Order of two Bloch levels at Γ in a hexagonal lattice with space group P6̄2c

A particle in the infinite continuum has H = −∇² + V, with

V = 0.2 C₁ + 0.1 C₂
C₁ = [sin x − sin y − sin(x − y)] sin z
C₂ = sin(2x − y) − sin(x − 2y) − sin(x + y)

The coordinates are the phases bᵢ·r of the cell's reciprocal basis, so ∇² = ∂x² + ∂x∂y + ∂y² + 0.5∂z², with energies in units of ħ²b₁²/2m. Reciprocal vectors G = (h, j, l) have integer entries, and |G|² = h² + hj + j² + 0.5l².

At Bloch vector k = (0, 0, 0), sector A is even under (x, y, z) → (−x + y, −x, −z + π), and odd under (x − y, −y, z + π). Sector B is even under (−x, −x + y, −z), and odd under (x − y, −y, z + π). Bound their lowest levels, E_A and E_B, and Δ = E_B − E_A.

Bounds are rounded outwards (lower ones down, upper ones up), and each term in a sum's upper bound is rounded up. Percentages and bounds on Δ come from the printed numbers.

Term by term V ≥ −(0.2×3 + 0.1×3) = −0.9, and subdividing the cell proves V ≥ v = −0.52.

Sector A has symmetrized waves of kinetic energy 0.5, 1, 1.5, …, of which four are needed.

function | kinetic energy t | mean square
f₁ = sin z | 0.5 | 1/2
f₂ = sin x − sin y − sin(x − y) | 1 | 3/2
f₃ = [sin x − sin y − sin(x − y)] cos 2z | 3 | 3/4
f₄ = [sin(2x − y) − sin(x − 2y) − sin(x + y)] sin z | 3.5 | 3/4

C₁f₁ = (1/2) f₂ − (1/2) f₃
C₂f₁ = f₄
Vf₁ = 0.1 f₂ − 0.1 f₃ + 0.1 f₄

So f₁ has energy θ = 0.5, and squared couplings (after normalization) w₂ = 0.1²×3 = 0.03, w₃ = 0.1²×(3/2) = 0.015 and w₄ = 0.1²×(3/2) = 0.015. W = V − v is nonnegative with mean 0.52 in f₁, so Cauchy–Schwarz gives W ≥ |Wf₁⟩⟨Wf₁|/⟨f₁, Wf₁⟩ (Aronszajn). This rank-one term lifts the lowest level of −∇² + v from −0.02 to at least E, for any E between that and the next level, 0.48, at which Σ w/(t + v − E) ≤ 0.52²/(E + 0.02) − 0.52. At E = 0.34 the left side is 0.03/0.14 + 0.015/2.14 + 0.015/2.64 ≤ 0.215 + 0.008 + 0.006 = 0.229 and the right is at least 0.231, so E_A ≥ 0.34. V averages 0 in f₂, so f₁ + u f₂ has energy (0.5 + 0.6 u + 3 u²)/(1 + 3 u²), and u = −0.18 gives E_A ≤ 0.45.

Sector B starts at t = 0.5, 1.5, 3, …, of which three are needed.

function | t | mean square
g₁ = cos z | 0.5 | 1/2
g₂ = [sin x − sin y − sin(x − y)] sin 2z | 3 | 3/4
g₃ = [sin(2x − y) − sin(x − 2y) − sin(x + y)] cos z | 3.5 | 3/4

C₁g₁ = (1/2) g₂
C₂g₁ = g₃
Vg₁ = 0.1 g₂ + 0.1 g₃

Here θ = 0.5, and w₂ = 0.1²×(3/2) = 0.015 and w₃ = 0.1²×(3/2) = 0.015. Now W has mean 0.52, and E = 0.486 lies between −0.02 and 0.98. The sum is 0.015/1.994 + 0.015/2.494 ≤ 0.0076 + 0.0061 = 0.0137, against 0.52²/0.506 − 0.52 ≥ 0.0143, so E_B ≥ 0.486. V averages 0 in g₂, so g₁ + u g₂ has energy (0.5 + 0.3 u + 4.5 u²)/(1 + 1.5 u²), and u = −0.04 gives E_B ≤ 0.495.

So far 0.036 ≤ Δ ≤ 0.155, which already puts A lower. Now let P project on a sector's n functions of least kinetic energy, listed above or not. Ritz's upper bound ignores the rest. Schur's lower bound keeps the couplings to them, but lowers V to −0.52 among them. Aronszajn's lowers W = V + 0.52 ≥ 0 to WP(PWP)⁻¹PW, and also bounds the second level, which Temple's inequality needs.

sector | n | Ritz (upper) | Schur | Aronszajn | Temple | (upper − best lower)/splitting | time
A | 1 | 0.50 | 0.31 | 0.34 | 0.16 | 286% | 5 ms
A | 3 | 0.445 | 0.430 | 0.431 | 0.388 | 25% | 5 ms
A | 7 | 0.43338 | 0.43307 | 0.43307 | 0.43097 | 0.55% | 5 ms
A | 17 | 0.4331141 | 0.4331062 | 0.4331063 | 0.4330005 | 0.014% | 6 ms
A | 40 | 0.43310671 | 0.43310669 | 0.43310669 | 0.43310643 | 3.6×10⁻⁵% | 9 ms
B | 1 | 0.500 | 0.486 | 0.486 | 0.437 | 25% | 5 ms
B | 3 | 0.4940 | 0.4879 | 0.4880 | 0.4788 | 11% | 5 ms
B | 7 | 0.489011 | 0.488992 | 0.488993 | 0.488895 | 0.032% | 9 ms
B | 17 | 0.4889965 | 0.4889941 | 0.4889941 | 0.4889757 | 0.0043% | 6 ms
B | 39 | 0.48899425 | 0.48899424 | 0.48899424 | 0.48899423 | 1.8×10⁻⁵% | 9 ms

Hence 0.05588753 ≤ Δ ≤ 0.05588756, and A is lower. Among all the levels at this k (uncertified), E_A is band 2 and E_B is band 3.

First-order perturbation theory gives Δ = 0, missing the splitting. Second order gives 0.5 − 0.03/0.5 − 0.015/2.5 − 0.015/3 ≈ 0.429000 for A, which is provably too low, by about 7.3% of |Δ|. For B it gives 0.5 − 0.015/2.5 − 0.015/3 ≈ 0.489000, which is provably too high, by about 0.010% of |Δ|.

Against E_B ≈ 0.48899425, at n = 7 the Ritz value, 0.48901018, is 0.00001593 too high and the Schur bound, 0.48899295, is 0.00000130 too low. The omitted part of the state has mean kinetic energy 7.3 and mean potential −0.02 (uncertified), where the bound assumes −0.52. Giving every omitted function the least of their kinetic energies, 5.5, makes the Schur bound 0.48898453, which multiplies its error by 7.5. Using the floor −0.9 instead makes the Schur bound 0.48899182, which multiplies its error by 1.9.